A bulk donor with Rashba coupling, in a Zeeman field

In effective atomic units, H = ½p² + (σ_xp_y − σ_yp_x) − 0.05σ_z − 1/r, with Pauli matrices σ. Enclose E, the second level with J_z = L_z + σ_z/2 = 1/2 and even parity in z, in the 3D continuum.

Bounds, including intermediate ones, are rounded outwards (lower ones down, upper ones up), and each ε up to which W ≥ 0 is proved is rounded down. Gaps and percentages come from the printed numbers.

Without the attraction, H₀ has the lowest band ½p² − √(p_y² + p_x² + 0.05²). At its minimum the spin makes an angle with the field whose cosine is 0.05, and the energy is E₀ = −1²/2 − 0.05²/2 = −0.50125.

Giving 0.165p² to the attraction puts its second level in this sector, n = 2, at −0.125/0.33. Then the band of H₀ − 0.165p² starts at −1²/1.34 − 0.67·0.05²/2 ≥ −0.7472. Together, E ≥ −1.1260.

To prove E ≥ ε, show that H − ε has at most one negative eigenvalue. For a share t of the kinetic energy, write H − ε = [t(p² + λ²)/2 − 1/r] + W. The bracket is diagonal in the Sturmians, which are Coulomb functions with the common exponent λ and ⟨1/r⟩ = 1. Its entries are tλn − 1, with n = radial nodes + ℓ + 1, so only the first few are negative. If W ≥ 0, then W ≥ WP(PWP)⁻¹PW for any projector P (Aronszajn), and with P on a few Sturmians that leaves a finite matrix.

Now P takes all Sturmians with n ≤ N. The upper bound is Rayleigh–Ritz's in the same shells, with its own λ, and both are checked in interval arithmetic.
N | functions | λ | t | lower | upper | gap/binding | seconds, given λ
2 | 3 | 1.4 | 0.28 | −0.97 | −0.17 | 4.1 | 0.009
3 | 6 | 1.3 | 0.23 | −0.87 | −0.51 | 1.8 | 0.009
5 | 15 | 1.3 | 0.17 | −0.757 | −0.655 | 0.52 | 0.009
7 | 28 | 1.3 | 0.147 | −0.713 | −0.6885 | 0.12 | 0.01
10 | 55 | 1.3 | 0.138 | −0.6989 | −0.69699 | 0.0097 | 0.02
14 | 105 | 1.3 | 0.138 | −0.697828 | −0.697784 | 2.2e-4 | 0.03
20 | 210 | 1.3 | 0.138 | −0.69780662 | −0.69780651 | 5.6e-7 | 0.08
The binding energy obeys 0.19655651 ≤ E₀ − E ≤ 0.19655662, and relative gaps use its lower end. The earlier lower bound falls short of the best upper one by 218% (shared kinetic energy).

Keeping only the lowest angular momenta, at N = 14 and the same λ, with t searched afresh:
max ℓ | its weight in ψ at N = 20 (uncertified) | lower | upper
0 | 0.3688 | −0.96 | −0.17
1 | 0.3695 | −0.85 | −0.59
2 | 0.1457 | −0.779 | −0.652
3 | 0.0700 | −0.740 | −0.682
4 | 0.0279 | −0.718 | −0.6913

At N = 14 and λ = 1.3, a small t leaves more Sturmians with tλn < 1, and a large t makes W ≥ 0 fail sooner:
t | 1/(tλ) | W ≥ 0 is proved up to ε = | lower
0.01 | 76.9 | −0.5148 | none found
0.03 | 25.6 | −0.5421 | none found
0.08 | 9.62 | −0.6123 | −0.69797
0.138 | 5.57 | −0.6978 | −0.697828
0.27 | 2.85 | −0.9140 | −0.915

The best Ritz function's moments (uncertified) are ⟨1/r⟩ ≈ 0.360, ⟨r⟩ ≈ 3.64, ⟨σ_xp_y − σ_yp_x⟩ ≈ −1.03 and ⟨σ_z⟩ ≈ 0.0949.

Other levels, bounded the same way:
sector | level | lower | upper | level − E ≥ | ≤
J_z = −1/2, even in z | 1 | −1.21161 | −1.21156 | −0.51381 | −0.51375
J_z = 3/2, even in z | 1 | −0.85761 | −0.85760 | −0.15981 | −0.15979
J_z = −3/2, even in z | 1 | −0.85076 | −0.85075 | −0.15296 | −0.15294
J_z = 1/2, even in z | 1 | −1.23706 | −1.23701 | −0.53926 | −0.53920

Varying the Zeeman field:
Zeeman field | E₀ | binding at least | at most
0 | −0.5 | 0.19459 | 0.19460
0.025 | −0.5003 | 0.19550 | 0.19551
0.05 | −0.50125 | 0.19655 | 0.19656
0.1 | −0.505 | 0.19909 | 0.19910
0.2 | −0.52 | 0.20594 | 0.20597